Sums of squares for the gap of a 4-state chain with a matrix-product ground state

On an infinite chain with the states |0⟩, |1⟩, |2⟩, |3⟩, Ω has amplitudes ⋯A(s₁)A(s₂)⋯, where
A(0) = [[1,−1], [1,−1]]
A(1) = [[1,0], [−1,1]]
A(2) = [[1,−1], [1,0]]
A(3) = [[1,0], [1,−1]]
In H = Σhᵢ, each h projects 2 adjacent sites on the kernel of their density matrix in Ω. Bound the bulk gap Δ.

All bounds are rounded outwards (lower ones down, upper ones up). The percentage width comes from the printed bounds, as does the percentage after “at least”, which is rounded down.

The entries of A(s₁)A(s₂) give the 2-site states that occur in Ω:
(1,1): 2|01⟩ + |10⟩ + |11⟩ + |12⟩ + |13⟩ + 2|21⟩ + |30⟩ + |31⟩ + |32⟩ + |33⟩
(1,2): −|01⟩ − |02⟩ + |03⟩ − |10⟩ − |12⟩ − |21⟩ − |22⟩ + |23⟩ − |30⟩ − |32⟩
(2,1): 2|01⟩ − 2|11⟩ + |20⟩ + |21⟩ + |22⟩ + |23⟩ + 2|31⟩
(2,2): −|01⟩ − |02⟩ + |03⟩ + |11⟩ + |12⟩ − |13⟩ − |20⟩ − |22⟩ − |31⟩ − |32⟩ + |33⟩
They span 4 of 16 dimensions. Products of length 1 span all 2×2 matrices and 2 sites have exactly 4 zero-energy states. So on any longer stretch those differ only by their end indices, and Ω is the infinite chain's only one. The range of h, split into the parts P that it does not mix, is the orthogonal complement, spanned by these vectors:
P₁: |00⟩
P₂: |02⟩ + |03⟩; |10⟩ − |30⟩; |01⟩ − |10⟩ − |31⟩; |01⟩ − |20⟩ − |21⟩; |02⟩ − |10⟩ + |33⟩; |02⟩ − |20⟩ + |23⟩; |11⟩ − |13⟩ + |31⟩ − |33⟩; |13⟩ − |20⟩ + |22⟩ − |32⟩; |20⟩ − |21⟩ + |30⟩ + |33⟩; |02⟩ − |12⟩ + |30⟩ − |32⟩ + |33⟩; |02⟩ − |22⟩ − |23⟩ + |31⟩ − |32⟩

The transfer map E(X) = ΣA(s)XA(s)ᵀ is [[4,−2,−2,2], [2,−1,−2,1], [2,−2,−1,1], [4,−3,−3,3]] on X₁₁,X₁₂,X₂₁,X₂₂. From (x − 1)(x³ − 4x² − 3x + 4) = 0 its top eigenvalue is λ = 4.471, with left eigenvector L = [[1,−0.5263], [−0.5263,0.6441]] and right R = [[1,0.4086], [0.4086,1.053]]. The next in modulus is −1.21, so the correlation length is 0.765.

One site has density matrix [[0.131,0.0241,0.117,0.0763], [0.0241,0.433,0.0599,0.0366], [0.117,0.0599,0.225,−0.0366], [0.0763,0.0366,−0.0366,0.210]], whose diagonal entries add up to 1 before rounding. A single mode Σₓe^(ikx)(Oₓ − ⟨O⟩)Ω is orthogonal to Ω, so Δ is at most its energy f/S, where f and S are the Fourier sums over all x of ⟨O₀†HOₓ⟩ and of the connected Cₓ = ⟨O₀†Oₓ⟩. Cₓ and S come from unrounded values. The 9 best distinct bounds from the |s⟩⟨t|, with k the best multiple of π/2 or π/3 for each O:
O | ⟨O⟩ | C₀, C₁, C₂ | f | k | S | Δ ≤
|0⟩⟨0| | 0.131 | 0.114, −0.0172, 0.00250 | 0.179 − 0.0210 cos k | π | 0.156 | 1.29
|1⟩⟨0| | 0.0241 | 0.130, 0.0341, 0.00450 | 0.163 + 0.0522 cos k | 0 | 0.211 | 1.02
|1⟩⟨1| | 0.433 | 0.246, 0.00763, −0.0144 | 0.329 + 0.0323 cos k | π/2 | 0.273 | 1.21
|1⟩⟨2| | 0.0599 | 0.222, 0.0727, 0.0124 | 0.2588 + 0.1005 cos k | 0 | 0.4017 | 0.895
|1⟩⟨3| | 0.0366 | 0.209, 0.0199, 0.00509 | 0.252 + 0.0211 cos k | 0 | 0.258 | 1.06
|2⟩⟨1| | 0.0599 | 0.430, 0.0727, 0.0124 | 0.561 + 0.0683 cos k | 0 | 0.610 | 1.04
|2⟩⟨3| | −0.0366 | 0.209, −0.0280, 0.0139 | 0.298 − 0.0301 cos k | π | 0.301 | 1.10
|3⟩⟨1| | 0.0366 | 0.432, 0.0199, 0.00509 | 0.553 − 0.0309 cos k | 0 | 0.481 | 1.09
|3⟩⟨2| | −0.0366 | 0.224, −0.0280, 0.0139 | 0.307 − 0.0413 cos k | π | 0.316 | 1.11
Optimizing a plane wave of one tensor B that replaces the A's on 1, 2, 3, 4 sites (12, 48, 192, 768 parameters, 3 s) gives Δ ≤ 0.478, 0.4722, 0.4721, 0.4721 at k = π.

A short certificate, checked exactly, is M = {h₁,h₂} + ΣᵢΣ_P aᵢ(P) Pᵢ ≥ 0, where h = ΣP:
P | a₁, a₂ | 1 − Σa
P₁ | 0.1, 0.63 | 0.27
P₂ | 0.4, 0.33 | 0.27
The anticommutators have total weight 1 at distance 1, as in H², and farther terms commute and have products ≥ 0. So the translates of M add up to at most H² − 0.27H, and Δ ≥ 0.27.

Lower bounds. Let εₘ be the least nonzero level of m consecutive terms with open ends. Terms more than 1 apart commute, so their products are ≥ 0, and ‖h‖ ≤ 1. Squaring the block and adding its translates, as Knabe did, then gives Δ ≥ (mεₘ − 1)/(m − 1). Gosset and Mozgunov's weights j(m + 1 − j) on the terms give (25/18)(ε₃ − 3/10) at m = 3. More flexibly, a semidefinite program makes Σᵢⱼhᵢhⱼ/(m − |i − j|) − γΣhᵢ/m + Y⊗1 − 1⊗Y ≥ 0 on the block, where Y acts on the excited states of m − 1 terms, within each class of strings that they connect. Over all translates Y cancels and only distant products are missing, so H² ≥ γH and Δ ≥ γ.
m | largest matrix | εₘ ≥ | Knabe | Gosset–Mozgunov | unknowns in Y | γ | seconds
2 | 63 | 0.6389 | 0.2778 | 0.2778 | 67 | 0.366 | 0.05
3 | 255 | 0.5806 | 0.3709 | 0.389 | 1771 | 0.4661 | 5

What mattered at m = 3. Each version of that inequality is limited by a worst block state (uncertified), whose products at distance 0, 1, … add up to about the best γ, in units of its energy. With Y = 0 it has 26, 51, 23% of its energy on successive terms, whereas Y forces equal shares.
version | % of its energy in the leading parts of h | products by distance | γ
Y = 0 | P₂: 98, P₁: 2 | 1.000, −0.631, 0.012 | 0.381
no products beyond distance 1 | P₂: 98, P₁: 2 | 1.000, −0.609 | 0.390
full | P₂: 98, P₁: 2 | 1.000, −0.545, 0.011 | 0.4661
The best trial state puts 2, 98% of its energy in P₁, P₂.

So 0.4661 ≤ Δ ≤ 0.4721, a width of 1.3% of the upper bound. The level ε₃ exceeds Δ by at least 22%. A ring of 7 sites has gap 0.519 (uncertified), but these bounds are for the infinite chain.